A moment hierarchy for spins 3/2 on a ring of 12

All 12 sites have spin s = 3/2. H = Σ J Sᵢ·Sⱼ over 12 bonds:
J = 1 on 1–2, 1–12, 2–3, 3–4, 4–5, 5–6, 6–7, 7–8, 8–9, 9–10, 10–11, 11–12
It has 1.7×10⁷ states and 24 site symmetries. Enclose its ground-state energy E₀.

Bounds are rounded outwards (lower ones down, upper ones up). Gaps and percentages come from the printed bounds.

Luttinger–Tisza. The matrix J has det(x − J) = x²(x + 2)(x + 1)²(x − 1)²(x − 2)(x² − 3)². Its lowest eigenvalue is −2, so J + μ ⪰ 0 for μ = 2. Then H + ½Σ μSᵢ² is a sum of squares, and E₀ ≥ −½Σ μ s(s+1) = −½(12×2×3.75) ≥ −45.000. With s² instead, unentangled states have ⟨H⟩ ≥ −27.000.

Or split H into solvable pieces and their symmetry images, and add up the minima. S(A) sums the spins on the sites A:
  0.5 S₁·S(2,12) ≥ −0.5×(3/2)×(3 + 1) = −3 [12 images]
Pairs in several pieces get their full J: 2×0.5 = 1 on 1–2 (and pairs equivalent by symmetry). So E₀ ≥ −12×3 = −36. Luttinger–Tisza's optimum would make 0.5 S₁·S(2,12) ≈ −3.75, below its minimum.

From above, couple spins of sizes a and b to c (a ⊗ b → c), step by step. In a coupled state Sᵢ acts as gᵢS(A) (projection theorem), with g = 1 at first. Joining A to B adds the energy K times the product S(A)·S(B), where K = Σ J gᵢgⱼ over the bonds between them:
  Align S(1,11) to 3: g = 1/2.
  Align S(2,4) to 3: g = 1/2.
  Align S(5,7) to 3: g = 1/2.
  Align S(8,10) to 3: g = 1/2.
  S(2,4) with S₃, 3 ⊗ 3/2 → 3/2: product (3.75 − 12 − 3.75)/2 = −6, K = 2×1×(1/2) = 1, energy −6; g scales by (12 − 6)/3.75 = 8/5 and −3/5.
  S(8,10) with S₉, 3 ⊗ 3/2 → 3/2: product (3.75 − 12 − 3.75)/2 = −6, K = 2×1×(1/2) = 1, energy −6; g scales by (12 − 6)/3.75 = 8/5 and −3/5.
  S(2,3,4) with S(8,9,10), 3/2 ⊗ 3/2 → 3: product (12 − 3.75 − 3.75)/2 = 2.25, K = 0, energy 0; g scales by 1/2 and 1/2.
  S(5,7) with S₆, 3 ⊗ 3/2 → 3/2: product (3.75 − 12 − 3.75)/2 = −6, K = 2×1×(1/2) = 1, energy −6; g scales by (12 − 6)/3.75 = 8/5 and −3/5.
  S(2,3,4,8,9,10) with S(5,6,7), 3 ⊗ 3/2 → 3/2: product (3.75 − 12 − 3.75)/2 = −6, K = 2×1×(2/5)×(4/5) = 0.64, energy −3.84; g scales by (12 − 6)/3.75 = 8/5 and −3/5.
  S(1,11) with S(2…10), 3 ⊗ 3/2 → 3/2: product (3.75 − 12 − 3.75)/2 = −6, K = 2×1×(1/2)×(16/25) = 0.64, energy −3.84; g scales by (12 − 6)/3.75 = 8/5 and −3/5.
  S(1…11) with S₁₂, 3/2 ⊗ 3/2 → 0: product (0 − 3.75 − 3.75)/2 = −3.75, K = 2×1×(4/5) = 1.6, energy −6.
So E₀ ≤ −4×6 − 2×3.84 = −31.68, with S = 0.

Matrix-product states of spin 0 keeping 10, 30 and 100 multiplets (0.8 s) certify E₀ ≤ −34.104, −34.131 and −34.131. From below, minimize ⟨H⟩ over moments that obey ⟨O†O⟩ ≥ 0 for O in a growing span of operators, and two commutator conditions that any ground state meets. Quadratics are Sᵢ·Sⱼ, Sᵢ×Sⱼ and the symmetric traceless tensors SᵢᵃSⱼᵇ (also with i = j). Gaps are relative to the best trial energy, −34.131:
  the identity and the 12 spins, which is Luttinger–Tisza with the best μ (6 moments, <0.1 s): E₀ ≥ −45.000, gap 32%
  + quadratics on the 12 bonds (33 moments, <0.1 s): E₀ ≥ −34.778, gap 1.9%
  + quadratics on 24 pairs within distance 2 (64 moments, <0.1 s): E₀ ≥ −34.661, gap 1.6%
  + quadratics on all 66 pairs (126 moments, 0.2 s): E₀ ≥ −34.410, gap 0.82%
  + ⟨[H, Sᵢ·Sⱼ×Sₖ]⟩ = 0 (126 moments, 0.1 s): E₀ ≥ −34.398, gap 0.78%
  + ⟨[O†, [H, O]]⟩ ≥ 0 (126 moments, 0.3 s): E₀ ≥ −34.322, gap 0.56%
  + Sᵢ(Sⱼ·Sₖ) and Sᵢ·Sⱼ×Sₖ on connected sites (219 moments, 0.4 s): E₀ ≥ −34.198, gap 0.20%
So −2.8499 ≤ E₀/12 ≤ −2.8442. Entanglement gains at least −27 + 34.131 = 7.131, and the enclosure's width, 0.067, is 0.94% of that.

The quadratics gain 10.59 in reaching −34.410. That bound falls to −34.940 (5% of the gain lost) without Sᵢ·Sⱼ, falls to −39.833 (51% of the gain lost) without Sᵢ×Sⱼ and falls to −34.417 (under 1% of the gain lost) without the tensors.

Uncertified mean ⟨Sᵢ·Sⱼ⟩ in the last relaxation (trial state in brackets):
  distance 1: −2.85 (−2.84) on 12 pairs like 1–2
  distance 2: 1.90 (1.91) on 12 pairs like 1–3
  distance 3: −1.66 (−1.69) on 12 pairs like 1–4
  distance 4: 1.45 (1.49) on 12 pairs like 1–5
  distance 5: −1.38 (−1.43) on 12 pairs like 1–6
  distance 6: 1.33 (1.38) on 6 pairs like 1–7
The pieces' gap of 5.5% arises as the trial state's unrounded correlations give 0.5 S₁·S(2,12) ≈ −2.84 against −3.

With ⟨H⟩ at most the trial energy, quadratics and commutators certify that in any ground state ⟨Sᵢ·Sⱼ⟩, averaged over the 12 pairs like 1–3, is in [1.79, 1.97], out of [−3.75, 2.25]. Likewise S(S+1) ≤ 1.2, so the total spin is 0. As no loop is frustrated, Lieb–Mattis agrees.